Moment hierarchy for the spin-1/2 XY model in a field on the square-hexagon-dodecagon lattice, J = (0.5, 1, 0.3), h = 0.6

Spins 1/2 with Pauli matrices X, Y, Z sit on the infinite square-hexagon-dodecagon lattice (4.6.12). Its 2D cell has twelve sites (A1 to A12), and A10(−1,1) is A10 shifted by (−1,1) cells. Each cell's 18 bonds form three symmetry classes:
class 1, J₁ = 0.5: A1–A4, A2–A3, A5–A6, A7–A9, A8–A11, A10–A12 (making dimers)
class 2, J₂ = 1: A1–A2, A3–A4, A5–A11, A6–A8, A7–A10, A9–A12 (making dimers)
class 3, J₃ = 0.3: A1–A5, A2–A10(−1,1), A3–A8(0,1), A4–A9, A6–A7, A11–A12(−1,0) (making dimers)
H = Σ J (XᵢXⱼ + YᵢYⱼ) − h Σ Zᵢ counts each bond once, with h = 0.6. Bound the ground-state energy per site, e.

Bounds and proved ranges are rounded outwards (lower ends down, upper ends up). Gaps and percentages come from the printed numbers.

Let t₁, t₂, t₃ be the means of ⟨XX + YY⟩ over each class and m that of ⟨Z⟩ over the sites. Then e = 0.25 t₁ + 0.5 t₂ + 0.15 t₃ − 0.6 m. Averaged over spin rotations about z, a bond has ⟨XX⟩ = ⟨YY⟩ = t/2. Squares give a first bound. Products are symmetrized, so that anticommuting strings cancel, and a string outside H is bounded by ±1.
Call A1 site 0 and A4, A2, A5 sites 1 to 3, with T₁ = X₀X₁+Y₀Y₁, T₂ = X₀X₂+Y₀Y₂, T₃ = X₀X₃+Y₀Y₃ and T₄ = Z₀. For V = −2.71 − 0.42 T₁ − 0.83 T₂ − 0.25 T₃ + T₄,
  0 ≤ V² = 7.3441 + 2.2764 T₁ + 4.4986 T₂ + 1.355 T₃ − 5.42 T₄ + 0.1764 T₁² + 0.6972 T₁T₂ + 0.21 T₁T₃ − 0.84 T₁T₄ + 0.6889 T₂² + 0.415 T₂T₃ − 1.66 T₂T₄ + 0.0625 T₃² − 0.5 T₃T₄ + T₄².
On average T₁ = t₁, T₂ = t₂, T₃ = t₃, T₄ = m, T₁² ≤ 4, T₁T₂ ≤ 2, T₁T₃ ≤ 2, T₁T₄ = 0, T₂² ≤ 4, T₂T₃ ≤ 2, T₂T₄ = 0, T₃² ≤ 4, T₃T₄ = 0 and T₄² = 1, so 2.2764 t₁ + 4.4986 t₂ + 1.355 t₃ − 5.42 m ≥ −14.6997.
Multiplying by 0.1098 gives e ≥ −1.61403 + R, with the remainder R = 0.00006 t₁ + 0.00606 t₂ + 0.00123 t₃ − 0.00489 m (rounded away from zero). Since t₁ ≥ −2, t₂ ≥ −2, t₃ ≥ −2 and m ≤ 1, R ≥ −0.01959. So e ≥ −1.6337.

Any state bounds e from above. These repeat a unit along the given cell vectors, perhaps with commuting or disjoint gates on top, so that interval arithmetic can evaluate them on the infinite lattice.
optimized unit | repeated by | e ≤
twelve unentangled spins | (1,0) (0,1) | −1 + 10⁻⁶
twelve spins with 18 commuting gates exp(−iθSᶻSᶻ), one a bond, in local axes | (1,0) (0,1) | −1.1324
one 12-site cluster | (1,0) (0,1) | −1.1640
one 12-site cluster joined by three 4-site gates | (1,0) (0,1) | −1.1682

The matrix ⟨P†Q⟩ over any list of operators is positive semidefinite in every state. A ground state averaged over symmetries keeps its energy, so entries can be equated under translations and 12 point operations, and many vanish or coincide by spin symmetries and time reversal. Optimizing over the remaining entries, or moments, is a semidefinite program, whose dual certificate is verified in interval arithmetic. The list is centred on A1, with 1 included, and reach is the sum of an operator's sites' distances from the centre, in bonds. For example, with A1, A4, A2, A5 as sites 0 to 3, the matrix's real part includes
P \ Q | X₀ | X₁ | X₂ | iZ₀Y₂ | iZ₀Y₃
X₀ | 1 | (1/2)t₁ | (1/2)t₂ | (1/2)t₂ | (1/2)t₃
X₁ | (1/2)t₁ | 1 | ⟨X₁X₂⟩ | 0 | 0
X₂ | (1/2)t₂ | ⟨X₁X₂⟩ | 1 | −⟨Z₀Z₂⟩ | 0
iZ₀Y₂ | (1/2)t₂ | 0 | −⟨Z₀Z₂⟩ | 1 | ⟨Y₂Y₃⟩
iZ₀Y₃ | (1/2)t₃ | 0 | 0 | ⟨Y₂Y₃⟩ | 1

rung | operators added (how many) | moments | e ≥ | relative gap to −1.1682 | uncertified t₁, t₂, t₃, m | seconds
1 | X, Y, Z to reach 1 (12); H's own bond strings to reach 1 (6) | 19 | −1.3588 | 16% | −1.20, −1.47, −1.13, 0.26 | <0.1
2 | X, Y, Z to reach 3 (48); H's own bond strings to reach 5 (36) | 219 | −1.3495 | 16% | −1.19, −1.46, −1.19, 0.24 | <0.1
3 | other Pauli strings on bonds to reach 3 (63) | 491 | −1.2126 | 3.8% | −1.03, −1.41, −0.87, 0.20 | 0.2
4 | products of spins two steps apart to reach 2 (72) | 987 | −1.2021 | 2.9% | −1.00, −1.44, −0.83, 0.18 | 0.7
5 | three-spin products to reach 2 (81) | 1361 | −1.1979 | 2.5% | −0.98, −1.44, −0.82, 0.18 | 2
6 | X, Y, Z to reach 4 (75); other Pauli strings on bonds to reach 5 (126); products of spins two steps apart to reach 4 (189); three-spin products to reach 4 (270) | 6947 | −1.1870 | 1.6% | −0.97, −1.45, −0.75, 0.18 | 76
Three-spin products live on connected triples.

Starting from rung 5's −1.1979, each group of operators is either dropped or extended by one shell, and the extensions' gains were used to choose rung 6:
operators | e ≥ if dropped | next reach (how many) | moments | e ≥ if extended
X, Y, Z | −1.2054 | 4 (75) | 1899 | −1.1943
H's own bond strings | −1.1987 | 7 (60) | 1860 | −1.1963
other Pauli strings on bonds | −1.2019 | 5 (126) | 2225 | −1.1934
products of spins two steps apart | −1.2015 | 4 (189) | 2790 | −1.1928
three-spin products | −1.2021 | 3 (243) | 1952 | −1.1947
Dropping X, Y, Z costs most, 0.0075 or 25% of that rung's gap. Of the extensions that were run, that of products of spins two steps apart gains most, 0.0051 or 17% of that rung's gap.

Rung 6 raises the −1.6337 worked out above to −1.1870, with a separate certificate that isn't printed. So −1.1870 ≤ e ≤ −1.1682, which is 0.1682 to 0.1870 below the unentangled state's −1. Diagonalizing 12 sites with periods (1,0) (0,1) gives an uncertified −1.1895, which the lower bound rules out for the infinite lattice. Minimizing and maximizing a mean under rung 5 and e ≤ −1.1682 bounds it too.
symmetry-averaged mean | rung 6, uncertified | best trial state | proved range
t₁ | −0.970 | −0.949 | −1.259 to −0.665
t₂ | −1.451 | −1.451 | −1.724 to −1.150
t₃ | −0.753 | −0.658 | not run
m | 0.177 | 0.178 | 0.014 to 0.359
XX on A1–A3 (2 steps) | 0.452 | not run | 0.320 to 0.568
XX on A1–A6 (2 steps) | 0.327 | not run | 0.147 to 0.483
XX on A1–A7 (3 steps) | −0.314 | not run | −0.536 to −0.025
XX on A1–A8 (3 steps) | −0.325 | not run | not run
XX on A1–A10 (4 steps) | 0.312 | not run | not run

At other values of h, rung 5 and a state with commuting gates, its repeating unit and angles chosen afresh for each row, give these bounds, beside the rung's uncertified means:
h | e ≥ | e ≤ | relative gap | t₁ | t₂ | t₃ | m | XX on A1–A3
0 | −1.1611 | −1.0738 | 8.1% | −0.95 | −1.67 | −0.60 | 0.00 | 0.43
0.2 | −1.1624 | −1.0799 | 7.6% | −0.96 | −1.65 | −0.63 | 0.02 | 0.43
0.4 | −1.1708 | −1.0988 | 6.6% | −0.99 | −1.55 | −0.76 | 0.09 | 0.45
0.8 | −1.2444 | −1.1834 | 5.2% | −0.97 | −1.30 | −0.82 | 0.29 | 0.46
1 | −1.3130 | −1.2545 | 4.7% | −0.95 | −1.13 | −0.74 | 0.40 | 0.46
1.4 | −1.5094 | −1.4687 | 2.8% | −0.79 | −0.82 | −0.60 | 0.58 | 0.39